Sobolev-type inequalities for a three-term power-law potential in three dimensions

(a) A particle in three dimensions has H = −∇² + V with V = r³/2 + 2r² − 16/r (ħ²/2m = 1). E₀ is its lowest energy. Bound E₀ from below by integrals over the classically allowed region.
(b) E₀ is its lowest energy with angular momentum ℓ = 1. The rest is as in (a).
(c) E₀ is its lowest energy with angular momentum ℓ = 3. The rest is as in (a).

Bounds are rounded outwards (lower ones down, upper ones up), and integrals are rounded up. Gaps and percentages come from the rounded numbers as printed.

(a) The ground state has no node, so work among radial states. Here ∇²ψ = ψ″ + 2ψ′/r, with weight r².

On the line, a well −v binds with energy at most κ², where κ^(2p − 1) = Cₚ∫vᵖ, C₁ = 1/2, C₂ = 3/16 and C₃ = 5/36 (Keller's sharp form of Sobolev's inequality). In the variable ln r, H ≥ μ says that the well r²(μ − V) binds with κ ≤ 1/2. V increases, so for μ = V(R) it is enough that Cₚ∫r^(2p − 1)(μ − V)ᵖ dr over (0, R) is at most (1/2)^(2p − 1).

With r = Rs, μ − V = a(1 − s³) + b(1 − s²) + k(1/s − 1), where a = R³/2, b = 2R² and k = 16/R. Let Iₚ = ∫r^(2p − 1)(μ − V)ᵖ over (0, R).

I₁ = R²(3a/10 + b/4 + k/2) = 3R⁵/20 + R⁴/2 + 8R. At R = 0.1225, with each term rounded up, that is at most 0.0001 + 0.0002 + 0.98 = 0.9803, within the allowed 1, so E₀ ≥ (1/2)·0.1225³ + 2·0.1225² − 16/0.1225 > −130.582.

I₂ = R⁴(9a²/140 + 13ab/126 + 5ak/42 + b²/24 + bk/10 + k²/12) = 9R¹⁰/560 + 13R⁹/126 + R⁸/6 + 20R⁶/21 + 16R⁵/5 + 64R²/3. At R = 0.175, with each term rounded up, that is at most 0.0001 + 0.0001 + 0.0001 + 0.0001 + 0.0006 + 0.6534 = 0.6544, within the allowed 2/3, so E₀ ≥ (1/2)·0.175³ + 2·0.175² − 16/0.175 > −91.365.

I₃ = R⁶(a³/60 + 73a²b/1848 + 13a²k/330 + 269ab²/8580 + 74abk/1155 + 4ak²/105 + b³/120 + 11b²k/420 + 9bk²/280 + k³/60) = R¹⁵/480 + 73R¹⁴/3696 + 269R¹³/4290 + R¹²/15 + 26R¹¹/165 + 1184R¹⁰/1155 + 176R⁹/105 + 512R⁷/105 + 576R⁶/35 + 1024R³/15. At R = 0.1475, with each term rounded up, that is at most 0.0001 + 0.0001 + 0.0001 + 0.0001 + 0.0001 + 0.0001 + 0.0001 + 0.0001 + 0.0002 + 0.2191 = 0.2201, within the allowed 9/40, so E₀ ≥ (1/2)·0.1475³ + 2·0.1475² − 16/0.1475 > −108.430.

Upper bound. The mean energy of any trial state is at least E₀. The state ψ = e^(−ar) has ⟨rⁿ⁺¹⟩/⟨rⁿ⟩ = (n + 3)/(2a), and kinetic energy a². So ⟨H⟩ = a² + 15/(4a³) + 6/a² − 16a, which has a minimum near a = 8.01, and a = 8 gives E₀ ≤ 64 + 15/2048 + 3/32 − 128 < −63.898.

So −91.365 ≤ E₀ ≤ −63.898, a gap of 43% of the kinetic energy (64.2). Numerically (uncertified) E₀ ≈ −63.8992. On the same scale the lower bounds −130.582, −91.365 and −108.430 miss it by 104%, 43% and 69%, and the upper by 0.0019%.

(b) Writing ψ = rYf(r), with Y a spherical harmonic, makes f a radial function in 5 dimensions, with ∇²f = f″ + 4f′/r and weight r⁴.

In the variable ln r, H ≥ μ says that the well r²(μ − V) binds with κ ≤ 3/2. V increases, so for μ = V(R) it is enough that Cₚ∫r^(2p − 1)(μ − V)ᵖ dr over (0, R) is at most (3/2)^(2p − 1).

With r = Rs, μ − V = a(1 − s³) + b(1 − s²) + k(1/s − 1), where a = R³/2, b = 2R² and k = 16/R.

I₁ = R²(3a/10 + b/4 + k/2) = 3R⁵/20 + R⁴/2 + 8R. At R = 0.35, with each term rounded up, that is at most 0.001 + 0.008 + 2.8 = 2.809, within the allowed 3, so E₀ ≥ (1/2)·0.35³ + 2·0.35² − 16/0.35 > −45.448.

I₂ = R⁴(9a²/140 + 13ab/126 + 5ak/42 + b²/24 + bk/10 + k²/12) = 9R¹⁰/560 + 13R⁹/126 + R⁸/6 + 20R⁶/21 + 16R⁵/5 + 64R²/3. At R = 0.86, with each term rounded up, that is at most 0.01 + 0.03 + 0.05 + 0.39 + 1.51 + 15.78 = 17.77, within the allowed 18, so E₀ ≥ (1/2)·0.86³ + 2·0.86² − 16/0.86 > −16.808.

I₃ = R⁶(a³/60 + 73a²b/1848 + 13a²k/330 + 269ab²/8580 + 74abk/1155 + 4ak²/105 + b³/120 + 11b²k/420 + 9bk²/280 + k³/60) = R¹⁵/480 + 73R¹⁴/3696 + 269R¹³/4290 + R¹²/15 + 26R¹¹/165 + 1184R¹⁰/1155 + 176R⁹/105 + 512R⁷/105 + 576R⁶/35 + 1024R³/15. At R = 0.86, with each term rounded up, that is at most 0.01 + 0.01 + 0.01 + 0.02 + 0.03 + 0.23 + 0.44 + 1.7 + 6.66 + 43.43 = 52.54, within the allowed 2187/40, so E₀ ≥ (1/2)·0.86³ + 2·0.86² − 16/0.86 > −16.808.

Upper bound. The state f = e^(−ar) has ⟨rⁿ⁺¹⟩/⟨rⁿ⟩ = (n + 5)/(2a), and kinetic energy a². So ⟨H⟩ = a² + 105/(8a³) + 15/a² − 8a, which has a minimum near a = 4.25, and a = 17/4 gives E₀ ≤ 289/16 + 840/4913 + 240/289 − 34 < −14.936.

So −16.808 ≤ E₀ ≤ −14.936, a gap of 10% of the kinetic energy (18.0). Numerically (uncertified) E₀ ≈ −14.9649. On the same scale the lower bounds −45.448, −16.808 and −16.808 miss it by 169%, 10% and 10%, and the upper by 0.16%.

(c) Writing ψ = r³Yf(r), with Y a spherical harmonic, makes f a radial function in 9 dimensions, with ∇²f = f″ + 8f′/r and weight r⁸.

In the variable ln r, H ≥ μ says that the well r²(μ − V) binds with κ ≤ 7/2. V increases, so for μ = V(R) it is enough that Cₚ∫r^(2p − 1)(μ − V)ᵖ dr over (0, R) is at most (7/2)^(2p − 1).

With r = Rs, μ − V = a(1 − s³) + b(1 − s²) + k(1/s − 1), where a = R³/2, b = 2R² and k = 16/R.

I₁ = R²(3a/10 + b/4 + k/2) = 3R⁵/20 + R⁴/2 + 8R. At R = 0.8, with each term rounded up, that is at most 0.05 + 0.205 + 6.4 = 6.655, within the allowed 7, so E₀ ≥ (1/2)·0.8³ + 2·0.8² − 16/0.8 = −2308/125 > −18.47.

I₂ = R⁴(9a²/140 + 13ab/126 + 5ak/42 + b²/24 + bk/10 + k²/12) = 9R¹⁰/560 + 13R⁹/126 + R⁸/6 + 20R⁶/21 + 16R⁵/5 + 64R²/3. At R = 1.83, with each term rounded up, that is at most 6.8 + 23.8 + 21 + 35.8 + 65.7 + 71.5 = 224.6, within the allowed 686/3, so E₀ ≥ (1/2)·1.83³ + 2·1.83² − 16/1.83 > 1.01.

I₃ = R⁶(a³/60 + 73a²b/1848 + 13a²k/330 + 269ab²/8580 + 74abk/1155 + 4ak²/105 + b³/120 + 11b²k/420 + 9bk²/280 + k³/60) = R¹⁵/480 + 73R¹⁴/3696 + 269R¹³/4290 + R¹²/15 + 26R¹¹/165 + 1184R¹⁰/1155 + 176R⁹/105 + 512R⁷/105 + 576R⁶/35 + 1024R³/15. At R = 1.905, with each term rounded up, that is at most 33 + 164 + 273 + 153 + 189 + 646 + 554 + 444 + 787 + 472 = 3715, within the allowed 151263/40, so E₀ ≥ (1/2)·1.905³ + 2·1.905² − 16/1.905 > 2.31.

Upper bound. The state f = e^(−a²r²/2) has ⟨rⁿ⁺²⟩/⟨rⁿ⟩ = (n + 9)/(2a²) and ⟨r⟩ = 128/(35√π·a), and kinetic energy 9a²/2. So ⟨H⟩ = 9a²/2 + 64/(7√π·a³) + 9/a² − 512a/(35√π), which has a minimum near a = 1.63, and a = 5/3 gives E₀ ≤ 25/2 + 1728/(875√π) + 81/25 − 512/(21√π) < 3.10.

So 2.31 ≤ E₀ ≤ 3.10, a gap of 6.5% of the kinetic energy (12.1). Numerically (uncertified) E₀ ≈ 2.943. On the same scale the lower bounds −18.47, 1.01 and 2.31 miss it by 177%, 16% and 5.2%, and the upper by 1.3%.